The best order of 7 unequal line charges in a linear harmonic trap

7 classical particles move on the x axis: 5 of kind A (charge q = 1, trap energy 1.5x²) and 2 of kind B (charge q = 3, trap energy 0.5x²). A pair at distance r adds −qq′ ln r. Find the order in the ground state, and enclose its energy E₀.

Bounds, including the cost of other orders, are rounded outwards (lower ones down, upper ones up), and the closest rival's energy down and its slack up. Percentages come from the printed bounds.

Clusters first. Write each trap energy as kx²/2. The k total 17, so Lagrange's identity bounds the trap energy below by Σ_pairs kk′r²/34, and each pair can be minimized alone.
pair | number | energy | best r | minimum
AA | 10 | (9/34)r² − ln r | 1.374 | 0.1820
AB | 10 | (3/34)r² − 3 ln r | 4.123 | −2.7498
BB | 1 | (1/34)r² − 9 ln r | 12.369 | −18.1370
So E₀ ≥ −43.82. The sum of a triple's three such pair energies has the minimum (certified as below) AAA 0.893 (×10), AAB −5.174 (×20), BAB −23.028 (×5). Each pair lies in 5 triples, and dividing the total by 5 gives E₀ ≥ −41.94. The 35 clusters of 4, divided by 10, give −40.94. The 21 clusters of 5, divided by 10, give −40.25.

In a fixed order each pair energy is convex in x′ − x, so it lies above its tangent at trial positions, a constant force qq′/r. The particles then decouple. With G the net force on one from the others, minimizing kx²/2 − Gx gives E ≥ E_trial − Σ (kx − G)²/(2k) for that whole order. Take BAAAAAB at −4.5, −1.1, −0.5, 0, 0.5, 1.1, 4.5. For each later particle, a row gives the distance, the pair energy and the force on that particle.
B₁ | 3.4, −3.6713, 0.882 | 4, −4.1589, 0.75 | 4.5, −4.5122, 0.667 | 5, −4.8283, 0.6 | 5.6, −5.1683, 0.536 | 9, −19.775, 1
A₂ | 0.6, 0.5108, 1.667 | 1.1, −0.0953, 0.909 | 1.6, −0.47, 0.625 | 2.2, −0.7885, 0.455 | 5.6, −5.1683, 0.536
A₃ | 0.5, 0.6931, 2 | 1, 0, 1 | 1.6, −0.47, 0.625 | 5, −4.8283, 0.6
A₄ | 0.5, 0.6931, 2 | 1.1, −0.0953, 0.909 | 4.5, −4.5122, 0.667
A₅ | 0.6, 0.5108, 1.667 | 4, −4.1589, 0.75
A₆ | 3.4, −3.6713, 0.882
particle | G | kx | slack
B₁ | −4.435 | −4.5 | 0.0021
A₂ | −3.31 | −3.3 | 1.7×10⁻⁵
A₃ | −1.808 | −1.5 | 0.016
A₄ | 0 | 0 | 0
A₅ | 1.808 | 1.5 | 0.016
A₆ | 3.31 | 3.3 | 1.7×10⁻⁵
B₇ | 4.435 | 4.5 | 0.0021
The rows' pair energies sum to −42.114 − 6.0113 − 4.6052 − 3.9144 − 3.6481 − 3.6713, and the trap adds 24.6300. The minimum for BAAAAAB is therefore in [−39.371, −39.334].

trial for BAAAAAB | lower | upper | gap/(Σ_pairs qq′)
equal spacing 1.5 from −4.5, matched to the equilibrium | −53 | −16 | 76%
equilibrium rounded to 0.1 | −39.371 | −39.334 | 0.076%
equilibrium rounded to 0.01 | −39.34485 | −39.34441 | 0.00090%
equilibrium rounded to 0.001 | −39.3445340 | −39.3445319 | 4.3×10⁻⁶%
Here Σ_pairs qq′ = 49. Measured from the final upper bound, the cluster bounds leave 9.1%, 5.3%, 3.3% and 1.8%.

The closest rival, AAAAABB, taken at −1.6, −1, −0.5, 0, 0.5, 2.4, 5.5, has the unbalanced forces −0.049, −0.344, −0.125, −0.17, 0.464, 0.193, −0.067, so it can't go below its energy less its slack, −27.600 − 0.085 = −27.685. Certifying all 12 orders (up to reflection) at their equilibria, in interval arithmetic, took 0.02 s.
rank | order | spacings | E, at least
1 | BAAAAAB | 3.36, 0.58, 0.53, 0.53, 0.58, 3.36 | −39.3445326
2 | AAAAABB | 0.58, 0.52, 0.51, 0.56, 1.90, 3.04 | −27.63
3 | ABAAAAB | 0.56, 1.42, 0.55, 0.53, 0.58, 3.45 | −25.94
4 | AAAABAB | 0.57, 0.51, 0.51, 1.06, 0.72, 3.42 | −21.42
5 | AABAAAB | 0.52, 0.66, 1.02, 0.53, 0.57, 3.49 | −21.26
6 | AAABAAB | 0.55, 0.50, 0.81, 0.83, 0.56, 3.49 | −19.90
7 | ABAAABA | 0.54, 1.46, 0.55, 0.55, 1.46, 0.54 | −11.63
8 | AABAABA | 0.50, 0.63, 1.06, 0.56, 1.48, 0.52 | −6.40
9 | AAAABBA | 0.56, 0.50, 0.50, 1.03, 1.69, 0.47 | −5.41
10 | AAABABA | 0.54, 0.48, 0.76, 0.90, 1.50, 0.50 | −4.49
11 | AABABAA | 0.49, 0.61, 1.10, 1.10, 0.61, 0.49 | −0.80
12 | AAABBAA | 0.53, 0.47, 0.73, 1.51, 0.58, 0.48 | 1.54
The first equilibrium's energy is at most −39.3445325. So −39.3445326 ≤ E₀ ≤ −39.3445325, and the ground state is BAAAAAB. Any inequivalent order costs at least 11 more, about 22% of Σ_pairs qq′.